How strongly is ¹¹⁵In⁺–⁴He bound?

Let ρ = r/(3.3 Å) > 0 be the scaled separation in ¹¹⁵In⁺–⁴He, and u = 1/ρ. At rotational quantum number J, in cm⁻¹,

H = −B d²/dρ² + BJ(J + 1)u² + V, B = 0.4002, V = −50.8u⁴ − 298.5u⁶ + 207.6u⁸ + 53.8u¹⁰.

B belongs to the reduced mass 3.868 daltons. V was fitted to counterpoise-corrected CCSD(T) energies in a diffuse triple-zeta basis from 2.9 to 6.3 Å (rms error 2% of the depth), so its coefficients are not the true long-range constants. The rounded numbers define H, whose continuum starts at 0.

Bound the lowest energy E at J = 0, and find the highest J at which H has a negative eigenvalue. All claims are about this model, not about experiment.

Bounds, including the tabulated min U and any figure marked "at least" or "at most", are rounded outwards (lower ones down, upper ones up). The percentages below come from the printed numbers.

V is lowest at u = 0.9643 (r = 3.422 Å), so E ≥ −91.32. The harmonic quantum there is 56.77. For any W(u), H = B(−d/dρ + W)(d/dρ + W) + U at J = 0, with U = V − 0.4002(W² + u² dW/du), so E ≥ min U. The wall 53.8u¹⁰ keeps U bounded below only if W has degree at most 5, with a top coefficient of at most 11.6 in size. With a constant and one power, the bounds and their slack (the distance to the best upper bound below, −65.49136) are:

W | min U | slack/zero-point energy (25.8)
14.6 − 16u | −86 | 79%
14 − 16u² | −81 | 60%
13.6 − 17u³ | −74.8 | 36%
13.18 − 18u⁴ | −69.6 | 16%
8 − 11.5u⁵ | −74.3 | 34%

The best of these has U ≈ −69.520 + 139.087u⁴ + 28.814u⁵ − 298.500u⁶ + 77.935u⁸ + 53.800u¹⁰, with minima −69.52 at u = 0 and −69.56 at u = 0.96. Each row below adds the power for which the search found the highest bound (the time is for its last solution alone):

added | W | min U | slack | time
u³ | 11.4543 + 19.946u³ − 37.1275u⁴ | −65.545 | 0.21% | 400 ms
u⁵ | 12.44613 + 7.98724u³ − 17.97224u⁴ − 8.20086u⁵ | −65.4941 | 0.011% | 300 ms
u² | 12.791964 − 3.43829u² + 14.809027u³ − 23.02346u⁴ − 6.879127u⁵ | −65.49177 | 0.0016% | 200 ms

From above, ρ^73 exp(−66.7ρ) has ⟨uⁿ⟩ = 133.4ⁿ(146 − n)!/146!. Its kinetic energy is 12.279 and ⟨V⟩ = −36.904 − 192.731 + 122.576 + 29.900, so E ≤ −64.88. With the same exponential, Ritz's method gives −65.465 with ρ^72 to ρ^75, −65.49118 with ρ^70 to ρ^79 and −65.49136 with ρ^63 to ρ^92. The dissociation energy of ¹¹⁵In⁺–⁴He thus lies in [65.49136, 65.49177] cm⁻¹, at least 71.7% of the well's depth. The harmonic level, min V plus half the quantum or −62.935, is too high by at least 2.5.

Rotation unbinds the pair once 0.4002J(J + 1) + U/u² ≥ 0 everywhere. With W = 0, V/u² ≥ −103.59, which rules out J ≥ 16. With W = 13.905116u − 1.134834u² + 2.70798u³ − 15.642301u⁴ − 8.331742u⁵,

U/u² ≈ −82.944 + 13.539u − 84.705u² + 201.593u³ − 206.242u⁴ + 26.336u⁵ + 127.737u⁶ − 104.314u⁷ + 26.019u⁸ ≥ −82.982,

and 0.4002·14·15 = 84.042 rules out J ≥ 14. At J = 13, 60 powers of ρ give an energy of at most −7.46. So the last bound rotational level of ¹¹⁵In⁺–⁴He has J = 13.

Gaps and ratios use the printed bounds unless stated. Intermediate decimals and uncertified values are each rounded from full precision, but the harmonic level uses the printed min V and quantum. The final lower bound is that of the W with 5 adjustable terms.